The order of the low levels of He₂H³⁺ (triangle with sides R and 3R/2 at 120°, R = 1.25 bohr)

Two electrons move in the continuum around fixed nuclei: He(1) is a distance R from He(2) and H is 3R/2 from it, at an angle of 120°, where R = 1.25. In atomic units Ĥ = h₁ + h₂ + 1/r₁₂, with h = −∇²/2 − 2/r_He(1) − 2/r_He(2) − 1/r_H. Energies omit the nuclear repulsion, 4/1.25 + 2/1.875 + 2/2.724 ≈ 5.001. The point group is Cs, with He(1) at (0.99, 0, 0), He(2) at (−0.19, −0.41, 0) and H at (−1.61, 0.82, 0). Levels are numbered 1¹A′, 2¹A′, … in each sector. How much of their order can be proved?

Bounds are rounded outwards (lower ones down, upper ones up). Gaps come from the printed numbers.

The states of h below −0.617 are counted by the eigenvalues above 1 of its Birman–Schwinger kernel. Expanding that in 1950 Sturmians, with a bound on the rest, shows that eigenvalue number 30 is at most 0.974, so there are only 29: 19×a′ + 10×a″. Gaussian orbitals |i⟩ approximate those, and 6×a′ + 2×a″ more allow for correlation. Bounds on their residuals prove h ≥ Σ eᵢ|i⟩⟨i| − 0.617(1 − P), where P projects on all 37. These are the main ones used below, with their radius about the centre of charge, their mean inverse distance from each kind of centre (which shows where they sit) and their e:

orbital | √⟨r²⟩ | ⟨1/r_He(1)⟩ | ⟨1/r_He(2)⟩ | ⟨1/r_H⟩ | e
1a′ | 0.949 | 1.42 | 1.61 | 0.47 | −4.435
2a′ | 1.21 | 1.54 | 1.35 | 0.47 | −3.234
3a′ | 1.73 | 0.55 | 0.75 | 0.95 | −2.264
1a″ | 1.67 | 0.69 | 0.74 | 0.43 | −2.040
4a′ | 2.1 | 0.60 | 0.69 | 0.59 | −1.846
5a′ | 2.4 | 0.63 | 0.49 | 0.52 | −1.551

Without repulsion a configuration has its bare energy, the sum of its e. A state with an electron outside P is only known to lie above −4.435 − 0.617 = −5.052, a ceiling on every bound from these orbitals. Bazley's projection restores part of the repulsion: by Cauchy–Schwarz, 1/r₁₂ is at least the operator that is (Q r₁₂ Q)⁻¹ on a set Q of configurations and 0 elsewhere, so that replacement lowers every level. Here Q holds all 1369 products, and the true Ĥ in the same space gives upper bounds (18 s). Each gap is relative to the level's distance below the one-electron ion at −4.431.

level | leading configuration (uncertified) | its bare energy | lower | upper | gap
1¹A′ | (1a′)² 96% | −4.435 − 4.435 = −8.870 | −7.847 | −7.785 | 1.8%
1³A′ | 1a′ 2a′ 99% | −4.435 − 3.234 = −7.669 | −6.984 | −6.963 | 0.83%
2¹A′ | 1a′ 2a′ 88% | −4.435 − 3.234 = −7.669 | −6.561 | −6.472 | 4.4%
2³A′ | 1a′ 3a′ 95% | −4.435 − 2.264 = −6.699 | −6.169 | −6.153 | 0.93%
3¹A′ | 1a′ 3a′ 86% | −4.435 − 2.264 = −6.699 | −6.090 | −6.050 | 2.5%
1³A″ | 1a′ 1a″ 97% | −4.435 − 2.040 = −6.475 | −5.882 | −5.865 | 1.2%
1¹A″ | 1a′ 1a″ 92% | −4.435 − 2.040 = −6.475 | −5.805 | −5.769 | 2.7%
3³A′ | 1a′ 4a′ 94% | −4.435 − 1.846 = −6.281 | −5.753 | −5.736 | 1.3%
4¹A′ | 1a′ 4a′ 86% | −4.435 − 1.846 = −6.281 | −5.689 | −5.648 | 3.4%
5¹A′ | (2a′)² 63% | −3.234 − 3.234 = −6.468 | −5.631 | −5.583 | 4.2%
4³A′ | 1a′ 5a′ 95% | −4.435 − 1.551 = −5.986 | −5.535 | −5.519 | 1.5%

The same calculation puts every other level at −5.492 or above, so exactly 6·1 + 5·3 = 21 states lie lower, counting each level's spin and spatial degeneracy. The proved order is 1¹A′ < 1³A′ < 2¹A′ < 2³A′ < 3¹A′ < 1³A″ < 1¹A″ < 3³A′ < 4¹A′ < 5¹A′ < 4³A′. Repulsion puts 4¹A′ below 5¹A′, although 1a′ 4a′ starts 0.187 above (2a′)².

Separate Temple–Lehmann bounds with correlated Gaussians narrow 1¹A′ to [−7.7909749, −7.7909340], 1³A′ to [−6.9650825, −6.9649862] and 1³A″ to [−5.867874, −5.867366].

Where one configuration makes up at least half of both a triplet and a singlet of the same symmetry, the best of these enclosures test Hund's rule. The means are those of the pure configuration in each spin:

configuration | levels | ⟨r₁₂⟩ | ⟨1/r₁₂⟩ | singlet − triplet | lower level
1a′ 2a′ | 1³A′, 2¹A′ | 1.59, 1.02 | 0.717, 1.35 | [0.4039862, 0.4930825] | triplet
1a′ 3a′ | 2³A′, 3¹A′ | 2.04, 1.90 | 0.573, 0.697 | [0.063, 0.119] | triplet
1a′ 1a″ | 1³A″, 1¹A″ | 1.83, 1.64 | 0.640, 0.790 | [0.062366, 0.098874] | triplet
1a′ 4a′ | 3³A′, 4¹A′ | 2.12, 2.02 | 0.560, 0.683 | [0.047, 0.105] | triplet